The mean radius and inner probability of the relative motion of two trapped electrons, for l = 3

One particle moves in the 3D continuum with H = −½∇² + V, where V = 2/r + r²/2. Its lowest state with angular momentum l = 3 is ψ, with energy E₀. Enclose the mean radius ⟨r⟩ and the inner probability P that r < 7/2, using trial functions that are r³ exp(−κr) times a polynomial of n terms. Bounds are rounded outwards. Widths are taken from the printed bounds; other table entries, intermediate steps and diagnostics use unrounded values.

The bound τ is rounded up, except where it multiplies another number. The table's energies E are rounded up too.

Dropping the repulsion leaves an oscillator, so the second l = 3 level is at least β = 13/2.

Take the radial trial function φ = (1 − 2r)g, with g = r³ exp(−8r/3). Averages over the density g²r² are [rᵏ] = (k + 8)!/(40320×(16/3)ᵏ). Hφ = hg, with h = 62/(3r) − 308/9 + 64r/9 + r²/2 − r³. The squared norm is 1 − 27/4 + 405/32 = 221/32, while [(1 − 2r)h] = 124/9 − 680/9 + 255/2 − 11115/256 − 13365/1024 + 120285/4096 = 1423649/36864 ≈ 38.6190 and [h²] ≈ 219.567. So E ≈ 5.5919, which before rounding leaves the variance σ² ≈ 0.52334. By Temple and Eckart, φ's angle to ψ has tan θ ≤ τ = σ/(β − E) = 0.72342/0.90812 ≈ 0.79662.

A small angle alone does not bound an unbounded A. But expanding ⟨ψ|A|φ⟩ about either state shows that their means differ by at most τ(Δ + Δ_ψ), where Δ and Δ_ψ are the standard deviations of A in φ and ψ. For A = r, φ has ⟨A⟩ = 7749/3536 ≈ 2.191 and ⟨A²⟩ = 73305/14144, so Δ = 0.6167. The gap limits ψ's spread: Aψ's excited part has the energy ½⟨A′²⟩, so Δ_ψ² ≤ ⟨A′²⟩/(2(β − E)) ≤ 0.7421². So ⟨A⟩ ≤ 2.191 + 0.7966×(0.6167 + 0.7421) ≈ 3.274. From below, A ≥ 0 is enough (Weinhold): ⟨A⟩ ≥ ⟨ψ|A|φ⟩²/2.191 ≥ (2.191 − 0.7966×0.6167)²/(2.191(1 + τ²)) ≈ 0.8069.

In φ, P = 1 − (3.8488×10⁶) exp(−56/3) ≈ 0.9699 = sin²(1.396). A projector's angle changes by at most θ ≤ 0.6727, so P lies in [0.43, 1.00].

Each row takes the round κ with the least τ, in a range set by a numerical estimate of ⟨r⟩, with round coefficients up to n = 2 and Ritz vectors beyond, all evaluated in exact rationals. The times leave out the search:
n | κ | ms | E | σ | τ | ⟨r⟩ in φ | in ψ | P in φ | in ψ
1 | 2 | 0.2 | 5.81250 | 1.28 | 1.87 | 2.250 | [0.07, 5.24] | 0.9379 | [0.05, 1.00]
2 | 8/3 | 0.7 | 5.59189 | 0.723 | 0.797 | 2.191 | [0.80, 3.28] | 0.9699 | [0.43, 1.00]
3 | 3 | 1 | 5.56108 | 0.558 | 0.595 | 2.223 | [1.16, 3.02] | 0.9718 | [0.57, 1.00]
4 | 11/3 | 2 | 5.51612 | 0.289 | 0.294 | 2.198 | [1.74, 2.57] | 0.9838 | [0.83, 1.00]
6 | 11/3 | 3 | 5.50082 | 0.100 | 0.101 | 2.184 | [2.06, 2.31] | 0.9924 | [0.965, 1.000]
8 | 9/2 | 4 | 5.50008 | 0.0309 | 0.0310 | 2.183 | [2.150, 2.221] | 0.9929 | [0.986, 0.998]
12 | 9/2 | 7 | 5.50001 | 0.00304 | 0.00304 | 2.1828 | [2.1797, 2.1866] | 0.9931 | [0.9925, 0.9936]

The last intervals are 0.32% and 0.11% of their middles wide. Finite differences (uncertified) give ⟨r⟩ = 2.183 and P = 0.9931, and the rest of the spectrum from 7.45, so β keeps 51% of the gap. The worked φ's true tan θ is 0.15, against 0.80. For ⟨r⟩, the true Δ_ψ is 0.500, against the last row's bound of 0.708.